Quantum Max Cut on a graph with 8 vertices and 12 edges

On 8 qubits, hᵢⱼ = (1 − SWAPᵢⱼ)/2 projects on a singlet. Bound the top eigenvalue λ of Σ hᵢⱼ over the 12 edges 1–2, 2–3, 3–4, 3–5, 3–6, 3–7, 3–8, 4–5, 4–8, 5–6, 6–7, 7–8.

Bounds are rounded outwards (lower ones down, upper ones up). Percentages come from the printed bounds, and the share of λ that the matching achieves is rounded down.

Any state's score bounds λ from below. A maximum cut, {1,3,6,8} | {2,4,5,7}, misses 3–6, 3–8, 4–5, and scores 9/2 as a product state. Singlets on the matching 1–2, 3–8, 4–5, 6–7 leave 1/4 on the other edges, and score 4 + 8/4 = 6.

From above, a star of d edges has Σh ≤ (d+1)/2, so the positive parts of 2⟨h⟩ − 1 form a fractional matching. Its dual, yᵢ + yⱼ ≥ 1 with y = 1 on {2} and 1/2 on {3…8} (0 elsewhere), gives λ ≤ (12 + 4)/2 = 8.

Squares of Hermitian operators are nonnegative, and expand by h² = h and {hᵢⱼ, hᵢₖ} = (hᵢⱼ + hᵢₖ − hⱼₖ)/2. Images are under the 10 symmetries generated by (5 8)(6 7) and (4 5 6 7 8).
  (3 − 2(h₁₂ + h₂₃))² = 9 − 6(h₁₂ + h₂₃) − 2h₁₃, weight 28
  (7 − 4(h₃₄ + h₄₅ + h₄₈))² = 49 − 24(h₃₄ + h₄₅ + h₄₈) − 8(h₃₅ + h₃₈ + h₅₈), weight 3, 5 images
  (3 − 2(h₃₄ + h₃₅ + h₄₅))² = 9 − 6(h₃₄ + h₃₅ + h₄₅), weight 4, 5 images
The weighted sum is ≥ 0, with constant 28×9 + 5×3×49 + 5×4×9 = 1167. Dropping non-edges, each coefficient of −h should reach 168:
  1–2: 28×6 = 168
  2–3: 28×6 = 168
  3–4, 3–5, 3–6, 3–7, 3–8: 3×24 + 2×3×8 + 2×4×6 = 168
  4–5, 4–8, 5–6, 6–7, 7–8: 2×3×24 + 4×6 = 168
So λ ≤ 1167/168 < 6.9465.

Diagonalization certifies 6.48405 ≤ λ ≤ 6.48406. Measured from the lower end, the stars are 23% off and these squares 7.1%. At level k of a hierarchy, a semidefinite program finds the best sum of squares of degree-k polynomials in Paulis or swaps:
  Pauli level 1 (8 moments): λ ≤ 8.0521, 24% off
  swap level 1 (38 moments): λ ≤ 6.5292, 0.70% off
  Pauli level 2 (38 moments): λ ≤ 6.4966, 0.19% off
  swap level 1 plus products of two edges (67 moments): λ ≤ 6.48406, <0.001% off

Uncertified ⟨h⟩ at swap level 1 (in brackets, one of several top eigenstates, symmetrized), for one edge of each symmetry class: 0.93 (0.93) on 1–2, 0.50 (0.50) on 2–3, 0.39 (0.39) on 3–4, 0.63 (0.62) on 4–5. Summed before rounding, the relaxation puts 3.163 on 4–5, 4–8, 5–6, 6–7, 7–8, whose top eigenvalue is ≈ 3.118. That constraint alone gives 6.5109, closing 41% of the gap.

Total spin 4 scores 0. For each lower total spin S, the top eigenvalue, and its bound from swap level 1 with ⟨hS²⟩ = S(S+1)⟨h⟩ imposed:
  S = 3, irrep [7,1], dimension 8 − 1 = 7: x/2 ≈ 3.517, where x³ − 10x² + 22x − 8 = 0; bound 3.518
  S = 2, irrep [6,2], dimension 28 − 8 = 20: 4.852; bound 4.957
  S = 1, irrep [5,3], dimension 56 − 28 = 28: x/2 ≈ 5.825, where x⁴ − 32x³ + 370x² − 1824x + 3209 = 0; bound 6.067
  S = 0, irrep [4,4], dimension 70 − 56 = 14: x/2 ≈ 6.484, where x⁴ − 36x³ + 470x² − 2628x + 5269 = 0; bound 6.530
Only S = 0 has a bound reaching λ.

By the printed squares alone, the matching achieves 6/6.9465 ≥ 86.3% of λ.